Casimir bounds for Cr₄Ni₄ as a cubane with a dangling site on each vertex

Sites 1, 2, 3, 4 are Cr³⁺ (s = 3/2); sites 5, 6, 7, 8 are Ni²⁺ (s = 1). H = Σ J Sᵢ·Sⱼ over 10 bonds (model values, cm⁻¹):
J = 8 on 1–2, 1–3, 1–4, 2–3, 2–4, 3–4
J = −4 on 1–5, 2–6, 3–7, 4–8
Bound E₀, the lowest of its 20,736 energies, by splitting H into solvable pieces.

Bounds are rounded outwards (lower ones down, upper ones up). Gaps, the slack and its shares come from the printed numbers.

If H is a sum of pieces, E₀ is at least the sum of their lowest eigenvalues. S(A) sums the spins on the sites A, so S(A)² = Σ s(s+1) + 2Σ Sᵢ·Sⱼ. Two such spins of sizes a and b, coupled to c (written a ⊗ b → c), have S(A)·S(B) = [c(c+1) − a(a+1) − b(b+1)]/2. Images are under the 24 symmetries generated by (3 4)(7 8), (1 2)(5 6) and (2 3)(6 7).

Minimizing each bond, E₀ ≥ −6×8×(3/2)×(3/2 + 1) − 4×4×1×(3/2) = −204. That would need S₁·S(2,3,4) = −3×3.75 = −11.25, below its minimum −8.25.

A star is a site with some of its neighbours. A linear program shares the couplings among stars:
  4 S₁·S(2,3,4) ≥ −4×(3/2)×(9/2 + 1) = −33; likewise S₂·S(1,3,4), S₃·S(1,2,4) and S₄·S(1,2,3)
  −4 S₁·S₅ ≥ −4×(3/2)×1 = −6; likewise S₂·S₆, S₃·S₇ and S₄·S₈
Pairs in several pieces get their full J: 2×4 = 8 on 1–2 (and pairs equivalent by symmetry). So E₀ ≥ −4×33 − 4×6 = −156. No weights do better: ⟨Sᵢ·Sⱼ⟩ = −2.75 on 1–2, 1–3, 1–4, 2–3, 2–4, 3–4; 1.5 on 1–5, 2–6, 3–7, 4–8 obeys all such inequalities at this energy. But it makes S(1,2,3,4)² = 15 + 2×(−6×2.75) = −18, below its minimum 0.

Adding triangles and tetrahedra:
  4 S(1,2,3,4)² ≥ 0
  −4 S₁·S₅ ≥ −4×(3/2)×1 = −6; likewise S₂·S₆, S₃·S₇ and S₄·S₈
Subtract the squares' s(s+1) terms, 16×3.75 = 60. So E₀ ≥ −4×6 − 60 = −84. Bicliques such as S(1,2)·S(3,4) gain nothing.

Any state's mean energy bounds E₀ from above. A collinear state with 2, 3, 6, 7 down frustrates 1–4, 2–3 and gives −4×18 − 4×6 + 2×18 = −60. In a coupled state Sᵢ acts as gᵢS(A) (projection theorem), with g = 1 at first. Joining A to B adds the energy K times the product S(A)·S(B), where K = Σ J gᵢgⱼ over the bonds between them:
  Align S(1,2,6) to 4: g = 1/4 for s = 1 and 3/8 for s = 3/2, inner bonds 8×2.25 − 4×1.5 = 12.
  Align S(4,7,8) to 7/2: g = 2/7 for s = 1 and 3/7 for s = 3/2, inner bonds −4×1.5 = −6.
  S(4,7,8) with S₅, 7/2 ⊗ 1 → 5/2: product (8.75 − 15.75 − 2)/2 = −4.5, K = 0, energy 0; g scales by (15.75 − 4.5)/8.75 = 9/7 and −2/7.
  S₃ with S(4,5,7,8), 3/2 ⊗ 5/2 → 4: product (20 − 3.75 − 8.75)/2 = 3.75, K = 8×(27/49) − 4×(18/49) = 144/49, energy 540/49; g scales by (3.75 + 3.75)/20 = 3/8 and 5/8.
  S(1,2,6) with S(3,4,5,7,8), 4 ⊗ 4 → 0: product (0 − 20 − 20)/2 = −20, K = 2×8×(3/8)×(3/8) + 2×8×(135/392)×(3/8) − 4×(−5/28)×(3/8) = 1797/392, energy −8985/98.
So E₀ ≤ 12 − 6 + 540/49 − 8985/98 = −7317/98, with S = 0.

method | certified E₀ | relative gap to −77.515
10 bonds | ≥ −204.000 | 163%
+ 44 stars | ≥ −156.000 | 101%
+ 5 triangles and tetrahedra | ≥ −84.000 | 8.4%
+ 3 bicliques | ≥ −84.000 | 8.4%
+ mixtures of S(A)², S(B)², S(A)·S(B) (<0.1 s) | ≥ −84.000 | 8.4%
SDP, ⟨O†O⟩ ≥ 0 for O linear in the spins (4 moments, <0.1 s) | ≥ −103.818 | 34%
SDP, O quadratic (36 moments, <0.1 s) | ≥ −77.905 | 0.50%
collinear | ≤ −60.000 | 23%
coupled | ≤ −74.663 | 3.7%
diagonalization (blocks ≤ 601, 0.2 s) | −77.516 to −77.515 | 0

Uncertified ⟨Sᵢ·Sⱼ⟩, averaged over images, in one of the degenerate ground states (coupled state in brackets): −1.15 (−1.08) on 1–2, 1.38 (1.43) on 1–5. The last split's slack, −77.515 + 84 = 6.485, divides among its pieces by how far their means in that state (from unrounded correlations) exceed their minima:
piece | mean | minimum | share with images
4 S(1,2,3,4)² | 4.64 | 0 | 72%
−4 S₁·S₅ | −5.54 | −6 | 28%

Diagonalization finds S = 0 for the ground state. It puts other total spins, led by 1, above −76.744, so at least 0.771 cm⁻¹ higher.